Bounds on the spin states of two spin-1/2 ions joined by a ligand at 135°

The cluster has four orbitals and six electrons, with model parameters in eV:
- ions A and B: orbital d₁ at ε = −1; U = 4
- ligand L: orbitals x and y at ε = −8; U = 4, J = 0.8
Each atom has Σ εᵢnᵢ + U Σ nᵢ↑nᵢ↓, plus Kanamori's (U − 5J/2)nᵢnⱼ − 2J Sᵢ·Sⱼ + J(c†ᵢ↑c†ᵢ↓cⱼ↓cⱼ↑ + h.c.) for each pair of its orbitals. The hopping −t Σσ (c†ᵢσ cⱼσ + h.c.) has t = 0.55 for A(d₁)–L(x); t = −0.55 for B(d₁)–L(x); t = 0.23 for A(d₁)–L(y) and B(d₁)–L(y).

E(S) is this finite model's lowest energy with total spin S, measured from −18 eV, the rounded minimum without hopping. Which spin is lowest, and how much of the Hilbert space does a proof need?

Bounds are rounded outwards (lower ones down, upper ones up, after a tiny safety margin that can shift even round values). Differences and percentages come from the printed numbers.

Write n(s) for an atom with n electrons and spin s. The atomic multiplets used below are
- A and B: 0(0) at 0; 1(1/2) at −1; 2(0) at 2
- L: 2(1) at −14.4; 2(0) at −12.8 and −11.2; 3(1/2) at −16; 4(0) at −16

Sort the states of spin S into classes by the multiplet on each atom, merging classes that differ by a symmetry of the bond pattern. If a state's parts have lengths xₖ, then ⟨H⟩ ≥ Σ fₖxₖ² − 2Σ τₖₗxₖxₗ, where fₖ is class k's atomic energy and τₖₗ, for l < k, is the norm of the hopping between two classes. So this comparison matrix's lowest eigenvalue bounds E(S) from below. The matrix has five classes for S = 0 and three classes for S = 1.

class | A L B | f | τ to earlier rows, S = 0 | τ to earlier rows, S = 1 | x² at the bound, S = 0 | true weight
1 | 1(1/2) 4(0) 1(1/2) | 0 | – | – | 0.920 | 0.926
2 | 2(0) 3(1/2) 1(1/2) | 3 | 0.843 to 1 | 0.843 to 1 | 0.076 | 0.071
3 | 2(0) 4(0) 0(0) | 4 | 0.843 to 2 | no such state | 0.003 | 0.002
4 | 2(0) 2(1) 2(0) | 7.6 | no such state | 0.843 to 2 | – | –
5 | 2(0) 2(0) 2(0) | 9.2 | 0.843 to 2 | no such state | 0.0006 | 0.0006
6 | 2(0) 2(0) 2(0) | 10.8 | 0.843 to 2 | no such state | 0.0004 | 0.0002

With their entries unrounded, the matrices' lowest eigenvalues are at least −0.2422 and −0.2267. Next, keep all states below a cut in f. Alone they give an upper bound. Keeping their coupling to the rest, whose own block is replaced by floors from its comparison matrix, gives a lower bound. For S = 0 the cuts keep 1, 7 and 9 of 10 states. The last row is a verified diagonalization, and the others took 0.04 s in all.

method | E(0) | E(1)
classes by charge alone | ≥ −0.242 | ≥ −0.227
classes by multiplet | ≥ −0.243 | ≥ −0.227
cut at 1 eV | [−0.243, 0.001] | [−0.227, 0.001]
cut at 6 eV | [−0.234, −0.226] | [−0.224, −0.220]
cut at 10 eV | [−0.234, −0.231] | [−0.224, −0.223]
all states | [−0.2339, −0.2338] | [−0.2238, −0.2237]

For S = 0 the multiplet bound misses the last row's upper end by 0.0084 eV, or 3.6% of |E(0)|, which measures the gain from hopping. Making the true state's couplings between classes all negative changes nothing, so the slack comes from its parts not attaining the norms and floors. Finer classes needn't help: for S = 0, splitting the charge classes by multiplet lowers the bound. The ground state is a singlet, and the triplet is 10.0 to 10.2 meV higher. Given its upper bound, the rows down to classes by charge alone already exclude the other spin shown.

With every hopping scaled, the bound by multiplet and a numerical eigenvector give these brackets.

factor | E(0) | E(1) | width/|E(0)|
0.25 | [−0.01484, −0.01479] | [−0.01477, −0.01475] | 0.34%
0.5 | [−0.05963, −0.05903] | [−0.05855, −0.05832] | 1.0%
1.5 | [−0.553, −0.517] | [−0.487, −0.474] | 7.0%
2 | [−0.984, −0.898] | [−0.818, −0.787] | 9.6%